Quantum Max Cut on a graph with 6 vertices and 12 edges

On 6 qubits, hᵢⱼ = (1 − SWAPᵢⱼ)/2 projects on a singlet. Bound the top eigenvalue λ of Σ hᵢⱼ over the 12 edges 1–2, 1–6, 2–3, 2–4, 2–5, 2–6, 3–4, 3–5, 3–6, 4–5, 4–6, 5–6.

Bounds are rounded outwards (lower ones down, upper ones up). Percentages come from the printed bounds, and the share of λ that the matching achieves is rounded down.

Any state's score bounds λ from below. A maximum cut, {1,3,4,5} | {2,6}, misses 2–6, 3–4, 3–5, 4–5, and scores 8/2 as a product state. Singlets on the matching 1–6, 2–5, 3–4 leave 1/4 on the other edges, and score 3 + 9/4 = 5.25.

From above, a star of d edges has Σh ≤ (d+1)/2, so the positive parts of 2⟨h⟩ − 1 form a fractional matching. Its dual, yᵢ + yⱼ ≥ 1 with y = 1/2 on every vertex, gives λ ≤ (12 + 3)/2 = 7.5.

Squares of Hermitian operators are nonnegative, and expand by h² = h and {hᵢⱼ, hᵢₖ} = (hᵢⱼ + hᵢₖ − hⱼₖ)/2. Images are under the 12 symmetries generated by (4 5), (3 4) and (2 6).
  (8 − 3h₁₂ − 4(h₂₃ + h₂₄ + h₂₅) − 5h₂₆)² = 64 − 13.5h₁₂ − 16(h₂₃ + h₂₄ + h₂₅) − 17.5h₂₆ − 6(h₁₃ + h₁₄ + h₁₅) − 7.5h₁₆ − 8(h₃₄ + h₃₅ + h₄₅) − 10(h₃₆ + h₄₆ + h₅₆), weight 19, 2 images
  (10 − 5(h₂₃ + h₃₆) − 6(h₃₄ + h₃₅))² = 100 − 32.5(h₂₃ + h₃₆) − 36(h₃₄ + h₃₅) − 15(h₂₄ + h₂₅ + h₄₆ + h₅₆) − 12.5h₂₆ − 18h₄₅, weight 7, 3 images
  (3 − 2(h₁₂ + h₁₆ + h₂₆))² = 9 − 6(h₁₂ + h₁₆ + h₂₆), weight 89
The weighted sum is ≥ 0, with constant 2×19×64 + 3×7×100 + 89×9 = 5333. Dropping non-edges, each coefficient of −h should reach 932:
  1–2, 1–6: 19×13.5 + 19×7.5 + 89×6 = 933
  2–3, 2–4, 2–5, 3–6, 4–6, 5–6: 19×16 + 19×10 + 7×32.5 + 2×7×15 = 931.5, short by 0.5 each
  2–6: 2×19×17.5 + 3×7×12.5 + 89×6 = 1461.5
  3–4, 3–5, 4–5: 2×19×8 + 2×7×36 + 7×18 = 934
Since h ≤ 1, λ ≤ (5333 + 3)/932 < 5.7254.

Diagonalization certifies 5.49999 ≤ λ ≤ 5.50001. Measured from the lower end, the stars are 36% off and these squares 4.1%. At level k of a hierarchy, a semidefinite program finds the best sum of squares of degree-k polynomials in Paulis or swaps:
  Pauli level 1 (5 moments): λ ≤ 6.3751, 16% off
  swap level 1 (13 moments): λ ≤ 5.50001, <0.001% off
  Pauli level 2 (13 moments): λ ≤ 5.50001, <0.001% off
  swap level 2 (16 moments): λ ≤ 5.50001, <0.001% off

Total spin 3 scores 0. For each lower total spin S, the top eigenvalue, and its bound from swap level 1 with ⟨hS²⟩ = S(S+1)⟨h⟩ imposed:
  S = 2, irrep [5,1], dimension 6 − 1 = 5: 3; bound 3.001
  S = 1, irrep [4,2], dimension 15 − 6 = 9: 5; bound 5.001
  S = 0, irrep [3,3], dimension 20 − 15 = 5: 5.5; bound 5.501
Only S = 0 has a bound reaching λ.

By the printed squares alone, the matching achieves 5.25/5.7254 ≥ 91.6% of λ.